Temple's inequality by Wick ordering in two dimensions

A particle in two dimensions has H = −∇² + V with V = x⁴/10 + y⁴ + x²y/5 + 4x² (ħ²/2m = 1). E₀ is its lowest energy. Enclose E₀ from the mean and variance of H in a Gaussian.

Bounds are rounded outwards (lower ones down, upper ones up), and energy variances are rounded up. Gaps and percentages come from the rounded numbers as printed.

The ground state is unchanged by every reversal of coordinates that keeps V; let E₁ be the next such level. With V₀ = 4x² + 9y²/4,
  V − V₀ = (1/10)(x² + y)² + (y² − 49/40)² + y²/10 − 2401/1600
V₀'s first such excited state is the one that grows as y times its Gaussian, at 2 + 3/2 + 3 = 13/2, so E₁ ≥ 13/2 − 2401/1600 > 49/10 = ρ. If E₁ ≥ ρ, then (H − E₀)(H − ρ) ≥ 0, so a state of mean energy η < ρ and variance σ² gives Temple's bounds η − σ²/(ρ − η) ≤ E₀ ≤ η.

If a Gaussian φ² gives x the variance α, the Wick powers :x²: = x² − α, :x³: = x³ − 3αx and :x⁴: = x⁴ − 6αx² + 3α² are orthogonal, with ⟨(:xⁿ:)²⟩ = n!αⁿ. Mixed powers are their products. In them, the constant term of Hφ/φ is η and the rest gives σ².

Take φ = e^(−x² − y²), with variances (1/4, 1/4). Then
  Hφ/φ = x⁴/10 + y⁴ + x²y/5 − 4y² + 4
    = (1/10):x⁴: + :y⁴: + (1/5):x²y: + (3/20):x²: − (5/2):y²: + (1/20):y: + 513/160
  σ² = (1/10)²(3/32) + (3/32) + (1/5)²(1/32) + (3/20)²(1/8) + (5/2)²(1/8) + (1/20)²(1/4) ≤ 0.881
with 89% of that from :y²:. So η = 513/160 and E₀ ≥ 513/160 − 0.881/(49/10 − 513/160) > 2.686.

Take φ = e^(−x² − 3y²/4), with variances (1/4, 1/3). Then
  Hφ/φ = x⁴/10 + y⁴ + x²y/5 − 9y²/4 + 7/2
    = (1/10):x⁴: + :y⁴: + (1/5):x²y: + (3/20):x²: − (1/4):y²: + (1/20):y: + 1489/480
  σ² = (1/10)²(3/32) + (8/27) + (1/5)²(1/24) + (3/20)²(1/8) + (1/4)²(2/9) + (1/20)²(1/3) ≤ 0.317
with 93% of that from :y⁴:. So η = 1489/480 and E₀ ≥ 1489/480 − 0.317/(49/10 − 1489/480) > 2.925.

So 2.925 ≤ E₀ ≤ 3.103, a gap of 5.8% of the zero-point energy. Numerically (uncertified) E₀ ≈ 3.0782. On the same scale the lower bounds 2.686 and 2.925 miss it by 13% and 5.0%, and the upper bounds 3.207 and 3.103 by 4.2% and 0.81%.